# A lower bound from separate bonds, with squares for the couplings between them: 6 electrons in 5 orbitals of the molecule C=NC(=N)O

The molecule C₂H₄N₂O (SMILES C=NC(=N)O, with its heavy atoms numbered from the left). Bond lengths in Å: C3–N4 1.26; N4–H8 1.01. We keep 6 electrons in 5 atom-centred combinations of RHF/6-31G orbitals, and freeze the other 32. They are 1 = sp(N4→H8), 2 = s(H8), 3 = p(O), 4 = p(C3), 5 = p(N4). Only the Coulomb integrals (pp|qq) and the larger exchange integrals (pq|pq) are kept, and the mean field of the others is included in h. Off-diagonal elements of h that are smaller than 20 millihartree are dropped.

H = Σ h_pq E_pq + ½ Σ (pq|rs) (E_pq E_rs − δ_qr E_ps), where E_pq = a†_p↑ a_q↑ + a†_p↓ a_q↓. It is defined by these rounded integrals, in millihartree, with h_pq = h_qp and (pq|rs) = (qp|rs) = (rs|pq). Any others are zero.
h11 = −2794, h22 = −1910, h33 = −2210, h44 = −2024, h55 = −2476, h12 = −435, h34 = −138, h45 = −177
(11|11) = 933, (11|22) = 521, (11|33) = 214, (11|44) = 342, (11|55) = 700, (22|22) = 799, (22|33) = 161, (22|44) = 248, (22|55) = 401, (33|33) = 791, (33|44) = 339, (33|55) = 222, (44|44) = 637, (44|55) = 352, (55|55) = 698
(15|15) = 73

Proved bounds are rounded outwards, the gaps between them come from the printed numbers, and a number after “at most” is rounded up. Means, estimates and other approximate numbers below are rounded one at a time, so a list of them can miss its exact total in the last digit, and one that shows as zero may just be small. The bounds and gains that are used to compare choices come from unrounded coefficients, so a proof with rounded ones can differ from them. Choices that are combined are tuned again together, so their gains do not simply add.

The aim is to bound the lowest energy E of 6 electrons from below, while solving nothing larger than two orbitals. Write E12 for E_pq with p = 1 and q = 2, n1 = E11, T12 = E12 + E21, d1 = n1 (n1 − 1)/2 for double occupation, and |X|² = X†X.

An exchange integral K = (pq|pq) contributes −½ K n_p n_q − 2K S_p·S_q + K P_pq to H, where S_p is the spin in orbital p and P_pq = (E_pq² + E_qp²)/2 moves a pair. Between fragments, count its first term as part of the Coulomb repulsion.

## Choosing the fragments

Keep together pairs of orbitals that form bonds in the Hartree–Fock state, and give each fragment the number of electrons that it has there, rounded:
A: orbitals 1 and 2, joined by h12 = −435, with two electrons
B: orbital 3, with two electrons
C: orbitals 4 and 5, joined by h45 = −177, with two electrons
Solving each bond in the mean field of the rest gives occupations near m = (1.2, 0.8, 2, 0.8, 1.2). The potential that these put on each orbital from the other fragments is (1497.8, 1001.6, 923.2, 1286.8, 1561). Measure each fragment's excess of electrons Q, and each bond's dipole D, from them:
QA = n1 + n2 − 2, QB = n3 − 2, QC = n4 + n5 − 2
DA = (n1 − n2)/2 − 0.2, DC = (n4 − n5)/2 + 0.2

Then, with the mean field's double counting as the constant,
H = −3673.84 + HA + HB + HC + W − 138 T34 − 146 S1·S5 + 73 P15
HA = −1296.2 n1 − 908.4 n2 + 933 d1 + 799 d2 + 521 n1 n2 − 435 T12
HB = −1286.8 n3 + 791 d3
HC = −737.2 n4 − 915 n5 + 637 d4 + 698 d5 + 352 n4 n5 − 177 T45
W = 187.5 QA QB + 413.625 QA QC − 237.25 QA DC + 280.5 QB QC + 53 QB DA + 117 QB DC + 178.25 QC DA − 168.5 DA DC

## A trial state

Each bond's lowest singlet comes from a 3 × 3 matrix. With the electrons created in the order of their orbitals, up before down, the fragments' states are close to
φA = 50|20⟩ + 44|↑↓⟩ − 44|↓↑⟩ + 27|02⟩, with ⟨HA⟩ ≈ −2436.9 and ⟨DA²⟩ ≈ 0.39
φB = |2⟩, with ⟨HB⟩ ≈ −1782.6
φC = 25|20⟩ + 50|↑↓⟩ − 50|↓↑⟩ + 42|02⟩, with ⟨HC⟩ ≈ −1541.9 and ⟨DC²⟩ ≈ 0.30
From the unrounded means, their product Φ has an energy of about −9435.6. Mixing in a little of what the couplings do to it, in amounts that are tuned numerically with the whole of H, gives
ψ = (1 + 0.09 DA DC + 0.23 E43 − 0.05 E53) Φ
and summing exactly over its determinants shows that E ≤ −9481.2.

## A first bound

Each T lies between −2 and 2, so the hops between fragments contribute at least −276. Each P_pq − 2 S_p·S_q is at least −1, as its two parts act on different occupations, so the exchange contributes at least −73. W has only cross terms, and since 2xy ≥ −x² − y², it becomes a sum of squares once enough of each Q² and D² is added. What is added is subtracted from that fragment's Hamiltonian. The amounts are tuned numerically. A Q² costs nothing so long as the fragment still prefers its own number of electrons, but a D² costs its mean value, so the tuning keeps those small.

Completing squares exactly, with the last Q eliminated, confirms that
W + 542 QA² + 344 QB² + 319 QC² + 119 DA² + 149 DC² ≥ 0.
Subtract from each fragment's Hamiltonian all the terms that were added for it to complete squares, and also μQ, with μ = −146, which changes nothing as the Q add up to zero. Its lowest levels with each number of electrons, rounded down, are then these.

| fragment | 0 | 1 | 2 | 3 | 4 |
| --- | --- | --- | --- | --- | --- |
| A | −2464.8 | −2291.9 | −2485.3 | −2276.5 | −2474.0 |
| B | −1668.0 | −1776.8 | −1782.6 | none | none |
| C | −1574.0 | −1521.0 | −1593.2 | −1502.4 | −1551.4 |

Adding the lowest of each gives E ≥ −3673.84 − 276 − 73 − 2485.3 − 1782.6 − 1593.2 = −9883.94.

The lower bound is at most 402.8 below the upper bound. Evaluating each nonnegative part in ψ shows where that slack lies.

| part | slack |
| --- | --- |
| the bound on the hops | 197.1 |
| the bound on the exchange | 73.0 |
| the quadratic form | 116.3 |
| fragment A, above its lowest level | 2.3 |
| fragment B, above its lowest level | 0.4 |
| fragment C, above its lowest level | 13.6 |
| rounding of the total and of the rows above | 0.1 |

## What to improve

The couplings lower the energy from Φ to ψ by only about 45.6, as they act at second order, while this bound pays for them at first order. The cure is to use squares whose large part gives zero on Φ.

For the hops, it may help to use each bond's bonding and antibonding orbitals, which are nearly full and nearly empty unless the bond is stretched. Name them after the bond, with a star for antibonding. Before normalizing, simple ones are
A = (4, 3) and A* = (3, −4) on orbitals 1 and 2, with ⟨nA*⟩ ≈ 0.01 in φA
C = (3, 4) and C* = (4, −3) on orbitals 4 and 5, with ⟨nC*⟩ ≈ 0.09 in φC
Between the normalized orbitals, the hops are
−82.8 T(3, C) − 110.4 T(3, C*)

With the best coefficients, better squares would gain this much (computed, not proved).

| better squares for | gain |
| --- | --- |
| the hops as they stand | 214.0 |
| the hops in terms of bonding and antibonding orbitals | 201.5 |
| the exchange | 52.9 |
| the dipoles | 90.0 |

Combined with the exchange and the dipoles, the two ways of treating the hops would gain about 370.6 and 353.7 in all, when tuned together. Treat the hops as they stand, the exchange and the dipoles.

Besides rounding, two things can make a proof fall short: its tuning leaves safety margins, and it doesn't split a coupling between two fragments if either unrounded part would be under a fifth of it.

## Squares for the charge transfer

Let [Q > 0] and [Q < 0] project on too many and too few electrons in the fragment of orbital p. Removing an electron from p either starts from Q > 0 or ends at Q < 0, so, summing over spin,
|α a_p [Q > 0] + τ a_q|²/α + |α′ a_p† [Q < 0] − τ a_q†|²/α′ = τ T_pq + α n_p [Q > 0] + (τ²/α) n_q + α′ (2 − n_p) [Q < 0] + (τ²/α′)(2 − n_q).
The terms with α and α′ act only on ionized fragments, whose levels have room to come down. A hop's coefficient can be split into a part τ for each of its ends, to use the room in both fragments. With tuned values, and rounding up,
−138 T34 + 434(2 − n3) [QB < 0] + 43.9(2 − n4) ≥ 0

## Squares for the exchange

The spin S_p of one orbital in a bond turns the bond's singlet into its triplet. So does the anti-Hermitian spin current S_pq − S_qp, where S_pq = ½ a_p† σ a_q with σ the Pauli matrices. A combination Y of the two annihilates the singlet if, apart from its sign, the current's coefficient is the covalent amplitude divided by the sum of the ionic ones. Rounding that gives
Y1 = S1 − 0.57(S12 − S21)

For a spin S_r in another fragment, summing over components, |α Y_p + ½ τ S_r|²/α = τ S_p·S_r + α |Y_p|² + (τ²/4α) S_r², and α can grow until an excited level of p's fragment comes down to its ground state. With tuned values, and rounding up,
−146 S1·S5 + 538|Y1|² + 10 S5² ≥ 0

Removing a pair from orbital p, with b_p = a_p↓ a_p↑, either starts from Q > 0 in its fragment or ends at Q < −1. With brackets for the projectors on these, and e_p = 1 − n_p + d_p for an empty orbital, the squares |α b_p [Q > 0] + τ b_q|²/α + |α′ b_p† [Q < −1] + τ b_q†|²/α′ give, after rounding up,
73 P15 + 315 d1 [QA > 0] + 17 d5 + 1263 e1 [QA < −1] + 4.3 e5 ≥ 0

## Squares for the dispersion

Give half of each product of two dipoles to each of its bonds. The terms of W with a dipole are then Σ D V, where the fields are
VA = 53 QB + 178.25 QC − 84.25 DC
VC = −237.25 QA + 117 QB − 84.25 DA
D doesn't vanish on a bond's state φ, but the anti-Hermitian current E_pq − E_qp excites φ in nearly the same way. So R = D + y (E_pq − E_qp) nearly annihilates it, when y minimizes the length of Rφ:
RA = DA − 0.41(E12 − E21), with ⟨|RA|²⟩ ≈ 0.004 in φA
RC = DC − 0.33(E45 − E54), with ⟨|RC|²⟩ ≈ 0.006 in φC
The current drops out of the cross term of the square w |R + V/2w|² = w |R|² + D V + V²/4w, because it commutes with V. That replaces D V by −V²/4w, a polarization energy, and subtracts w |R|² from the bond's Hamiltonian. So w can grow until that brings one of the bond's other levels down to φ. Tuning all the coefficients together gives w = 381 for A and w = 284 for C. What is left of W is its terms with two Q, which we call W′.

## The improved bound

Completing squares exactly, with the last Q eliminated, confirms that
W′ − VA²/1524 − VC²/1136 + 300 QA² + 82 QB² + 240 QC² + 15 DA² + 10 DC² ≥ 0.
Subtract from each fragment's Hamiltonian all the terms that were added for it to complete squares, and also μQ, with μ = 24, which changes nothing as the Q add up to zero. Its lowest levels with each number of electrons, rounded down, are then these.

| fragment | 0 | 1 | 2 | 3 | 4 |
| --- | --- | --- | --- | --- | --- |
| A | −2430.9 | −2210.3 | −2445.4 | −2441.1 | −2172.1 |
| B | −1148.0 | −1778.8 | −1782.6 | none | none |
| C | −1015.9 | −1329.2 | −1611.9 | −1608.6 | −1598.2 |

Adding the lowest of each gives E ≥ −3673.84 − 2445.4 − 1782.6 − 1611.9 = −9513.74.

The lower bound is at most 32.6 below the upper bound. Evaluating each nonnegative part in ψ shows where that slack lies.

| part | slack |
| --- | --- |
| the squares for T34 | 2.9 |
| the squares for S1·S5 | 5.0 |
| the squares for P15 | 4.7 |
| the square with RA | 2.8 |
| the square with RC | 3.3 |
| the quadratic form | 6.7 |
| fragment A, above its lowest level | 1.2 |
| fragment B, above its lowest level | 0.3 |
| fragment C, above its lowest level | 5.5 |
| rounding of the total and of the rows above | 0.2 |

## Result

So, rounding outwards, −9513.8 ≤ E ≤ −9481.2 is proved for this Hamiltonian. The window is 32.6 millihartree wide. Diagonalizing in floating point gives E ≈ −9485.5, which isn't part of the proof.

# The same method for one C–C σ bond and two C–O π bonds of glyoxylic acid with its C2–C3 bond stretched to 1.70 Å

Glyoxylic acid (C₂H₂O₃, SMILES O=CC(=O)O, with its heavy atoms numbered from the left), with its C2–C3 bond stretched from 1.53 to 1.70 Å. Bond lengths in Å: O1–C2 1.19; C3–O4 1.20. We keep 6 electrons in 6 atom-centred combinations of RHF/6-31G orbitals, and freeze the other 32. They are 1 = sp(C2→C3), 2 = sp(C3→C2), 3 = p(O1), 4 = p(C2), 5 = p(C3), 6 = p(O4). Only the Coulomb integrals (pp|qq) and the larger exchange integrals (pq|pq) are kept, and the mean field of the others is included in h. Off-diagonal elements of h that are smaller than 20 millihartree are dropped.

H = Σ h_pq E_pq + ½ Σ (pq|rs) (E_pq E_rs − δ_qr E_ps), where E_pq = a†_p↑ a_q↑ + a†_p↓ a_q↓. It is defined by these rounded integrals, in units of 10 millihartree, with h_pq = h_qp and (pq|rs) = (qp|rs) = (rs|pq). Any others are zero.
h11 = −238, h22 = −244, h33 = −201, h44 = −216, h55 = −212, h66 = −203, h12 = −36, h34 = −17, h45 = −8, h56 = −18
(11|11) = 74, (11|22) = 45, (11|33) = 36, (11|44) = 60, (11|55) = 34, (11|66) = 23, (22|22) = 78, (22|33) = 24, (22|44) = 35, (22|55) = 60, (22|66) = 34, (33|33) = 83, (33|44) = 37, (33|55) = 20, (33|66) = 14, (44|44) = 64, (44|55) = 28, (44|66) = 20, (55|55) = 63, (55|66) = 37, (66|66) = 80
(14|14) = 6, (25|25) = 7

The aim is to bound the lowest energy E of 6 electrons from below, while solving nothing larger than two orbitals.

## Choosing the fragments

Keep together pairs of orbitals that form bonds in the Hartree–Fock state, and give each fragment the number of electrons that it has there, rounded:
A: orbitals 1 and 2, joined by h12 = −36, with two electrons
B: orbitals 3 and 4, joined by h34 = −17, with two electrons
C: orbitals 5 and 6, joined by h56 = −18, with two electrons
Solving each bond in the mean field of the rest gives occupations near m = (0.9, 1.1, 1.2, 0.8, 0.7, 1.3). The potential that these put on each orbital from the other fragments is (142.5, 140.55, 91, 135.4, 139.15, 90.9). Measure each fragment's excess of electrons Q, and each bond's dipole D, from them:
QA = n1 + n2 − 2, QB = n3 + n4 − 2, QC = n5 + n6 − 2
DA = (n1 − n2)/2 + 0.1, DB = (n3 − n4)/2 − 0.2, DC = (n5 − n6)/2 + 0.3

Then, with the mean field's double counting as the constant,
H = −357.975 + HA + HB + HC + W − 8 T45 − 12 S1·S4 + 6 P14 − 14 S2·S5 + 7 P25
HA = −95.5 n1 − 103.45 n2 + 74 d1 + 78 d2 + 45 n1 n2 − 36 T12
HB = −110 n3 − 80.6 n4 + 83 d3 + 64 d4 + 37 n3 n4 − 17 T34
HC = −72.85 n5 − 112.1 n6 + 63 d5 + 80 d6 + 37 n5 n6 − 18 T56
W = 38 QA QB + 36.875 QA QC − 16 QA DB + 16.75 QA DC + 20.5 QB QC + 17 QB DA + 7 QB DC − 16.75 QC DA − 7 QC DB − 10 DA DB − 11.5 DA DC − 2 DB DC

## A trial state

Each bond's lowest singlet comes from a 3 × 3 matrix. With the electrons created in the order of their orbitals, up before down, the fragments' states are close to
φA = 38|20⟩ + 50|↑↓⟩ − 50|↓↑⟩ + 43|02⟩, with ⟨HA⟩ ≈ −212.26 and ⟨DA²⟩ ≈ 0.40
φB = 44|20⟩ + 50|↑↓⟩ − 50|↓↑⟩ + 21|02⟩, with ⟨HB⟩ ≈ −175.83 and ⟨DB²⟩ ≈ 0.28
φC = 17|20⟩ + 44|↑↓⟩ − 44|↓↑⟩ + 50|02⟩, with ⟨HC⟩ ≈ −175.58 and ⟨DC²⟩ ≈ 0.31
From the unrounded means, their product Φ has an energy of about −921.62. Mixing in a little of what the couplings do to it, in amounts that are tuned numerically with the whole of H, gives
ψ = (1 + 0.06 DA DB + 0.07 DA DC − 0.04 E35 + 0.09 E45 + 0.02 E46 + 0.09 E54 − 0.04 E64) Φ
and summing exactly over its determinants shows that E ≤ −922.81.

## A first bound

Each T lies between −2 and 2, so the hops between fragments contribute at least −16. Each P_pq − 2 S_p·S_q is at least −1, as its two parts act on different occupations, so the exchange contributes at least −13.

Completing squares exactly, with the last Q eliminated, confirms that
W + 23.6 QA² + 33.1 QB² + 33.6 QC² + 17.4 DA² + 9.2 DB² + 9.8 DC² ≥ 0.
Subtract from each fragment's Hamiltonian all the terms that were added for it to complete squares, and also μQ, with μ = −21, which changes nothing as the Q add up to zero. Its lowest levels with each number of electrons, rounded down, are then these.

| fragment | 0 | 1 | 2 | 3 | 4 |
| --- | --- | --- | --- | --- | --- |
| A | −136.58 | −184.67 | −219.68 | −175.55 | −118.48 |
| B | −174.77 | −173.39 | −178.63 | −170.50 | −176.97 |
| C | −177.29 | −174.96 | −178.76 | −167.64 | −172.19 |

Adding the lowest of each gives E ≥ −357.975 − 16 − 13 − 219.68 − 178.63 − 178.76 = −964.045.

The lower bound is at most 41.24 below the upper bound.

| part | slack |
| --- | --- |
| the bound on the hops | 14.10 |
| the bound on the exchange | 13.00 |
| the quadratic form | 12.91 |
| fragment A, above its lowest level | 0.59 |
| fragment B, above its lowest level | 0.34 |
| fragment C, above its lowest level | 0.29 |
| rounding of the total and of the rows above | 0.01 |

## What to improve

The couplings lower the energy from Φ to ψ by only about 1.19, as they act at second order, while this bound pays for them at first order.

For the hops, it may help to use each bond's bonding and antibonding orbitals, which are nearly full and nearly empty unless the bond is stretched. Before normalizing, simple ones are
A = (1, 1) and A* = (1, −1) on orbitals 1 and 2, with ⟨nA*⟩ ≈ 0.02 in φA
B = (4, 3) and B* = (3, −4) on orbitals 3 and 4, with ⟨nB*⟩ ≈ 0.10 in φB
C = (3, 4) and C* = (4, −3) on orbitals 5 and 6, with ⟨nC*⟩ ≈ 0.06 in φC
Between the normalized orbitals, the hops are
−2.88 T(B, C) − 3.84 T(B, C*) + 3.84 T(B*, C) + 5.12 T(B*, C*)

With the best coefficients, better squares would gain this much (computed, not proved).

| better squares for | gain |
| --- | --- |
| the hops as they stand | 6.35 |
| the hops in terms of bonding and antibonding orbitals | 7.37 |
| the exchange | 10.37 |
| the dipoles | 11.74 |

Combined with the exchange and the dipoles, the two ways of treating the hops would gain about 32.34 and 32.17 in all, when tuned together. Treat the hops as they stand, the exchange and the dipoles.

## Squares for the charge transfer

With tuned values, and rounding up,
−4 T45 + 8.8 n4 [QB > 0] + 1.82 n5 + 12(2 − n4) [QB < 0] + 1.34(2 − n5) ≥ 0
−4 T45 + 11 n5 [QC > 0] + 1.46 n4 + 12(2 − n5) [QC < 0] + 1.34(2 − n4) ≥ 0

## Squares for the exchange

The spin S_p of one orbital in a bond turns the bond's singlet into its triplet. So does the anti-Hermitian spin current S_pq − S_qp, where S_pq = ½ a_p† σ a_q with σ the Pauli matrices. A combination Y of the two annihilates the singlet if, apart from its sign, the current's coefficient is the covalent amplitude divided by the sum of the ionic ones. Rounding that gives
Y1 = S1 − 0.62(S12 − S21)
Y2 = S2 + 0.62(S12 − S21)
Y4 = S4 + 0.77(S34 − S43)
Y5 = S5 − 0.66(S56 − S65)

With tuned values, and rounding up,
−9 S1·S4 + 20|Y1|² + 1.02 S4² ≥ 0
−3 S1·S4 + 5.4|Y4|² + 0.42 S1² ≥ 0
−10 S2·S5 + 19|Y2|² + 1.32 S5² ≥ 0
−4 S2·S5 + 7.7|Y5|² + 0.52 S2² ≥ 0

Removing a pair from orbital p, with b_p = a_p↓ a_p↑, either starts from Q > 0 in its fragment or ends at Q < −1. With brackets for the projectors on these, and e_p = 1 − n_p + d_p for an empty orbital, the squares |α b_p [Q > 0] + τ b_q|²/α + |α′ b_p† [Q < −1] + τ b_q†|²/α′ give
6 P14 + 20.4 d1 [QA > 0] + 1.77 d4 + 30 e1 [QA < −1] + 1.2 e4 ≥ 0
7 P25 + 23.5 d2 [QA > 0] + 2.09 d5 + 41 e2 [QA < −1] + 1.2 e5 ≥ 0

## Squares for the dispersion

The terms of W with a dipole are then Σ D V, where the fields are
VA = 17 QB − 16.75 QC − 5 DB − 5.75 DC
VB = −16 QA − 7 QC − 5 DA − DC
VC = 16.75 QA + 7 QB − 5.75 DA − DB
D doesn't vanish on a bond's state φ, but the anti-Hermitian current E_pq − E_qp excites φ in nearly the same way. So R = D + y (E_pq − E_qp) nearly annihilates it, when y minimizes the length of Rφ:
RA = DA − 0.4(E12 − E21), with ⟨|RA|²⟩ ≈ 0.003 in φA
RB = DB − 0.31(E34 − E43), with ⟨|RB|²⟩ ≈ 0.009 in φB
RC = DC − 0.33(E56 − E65), with ⟨|RC|²⟩ ≈ 0.014 in φC
Tuning all the coefficients together gives w = 38.3 for A, w = 22.1 for B and w = 21.4 for C.

## The improved bound

Completing squares exactly, with the last Q eliminated, confirms that
W′ − VA²/153.2 − VB²/88.4 − VC²/85.6 + 27.6 QA² + 17.6 QB² + 17.3 QC² + 1.2 DA² + 1.3 DB² + 1.4 DC² ≥ 0.
Subtract from each fragment's Hamiltonian all the terms that were added for it to complete squares, and also μQ, with μ = −15, which changes nothing as the Q add up to zero. Its lowest levels with each number of electrons, rounded down, are then these.

| fragment | 0 | 1 | 2 | 3 | 4 |
| --- | --- | --- | --- | --- | --- |
| A | −211.80 | −187.26 | −213.50 | −212.15 | −190.60 |
| B | −129.22 | −178.77 | −180.14 | −179.10 | −149.83 |
| C | −129.14 | −179.58 | −180.51 | −178.34 | −147.89 |

Adding the lowest of each gives E ≥ −357.975 − 213.5 − 180.14 − 180.51 = −932.125.

The lower bound is at most 9.32 below the upper bound.

| part | slack |
| --- | --- |
| the squares for T45 | 4.44 |
| the squares for S1·S4 | 0.72 |
| the squares for P14 | 0.43 |
| the squares for S2·S5 | 0.83 |
| the squares for P25 | 0.55 |
| the square with RA | 0.25 |
| the square with RB | 0.27 |
| the square with RC | 0.39 |
| the quadratic form | 0.97 |
| fragment A, above its lowest level | 0.27 |
| fragment B, above its lowest level | 0.06 |
| fragment C, above its lowest level | 0.13 |
| rounding of the total and of the rows above | 0.01 |

## Result

So, rounding outwards, −932.13 ≤ E ≤ −922.81 is proved for this Hamiltonian. The window is 9.32 wide (about 93 millihartree). Diagonalizing in floating point gives E ≈ −923.28, which isn't part of the proof.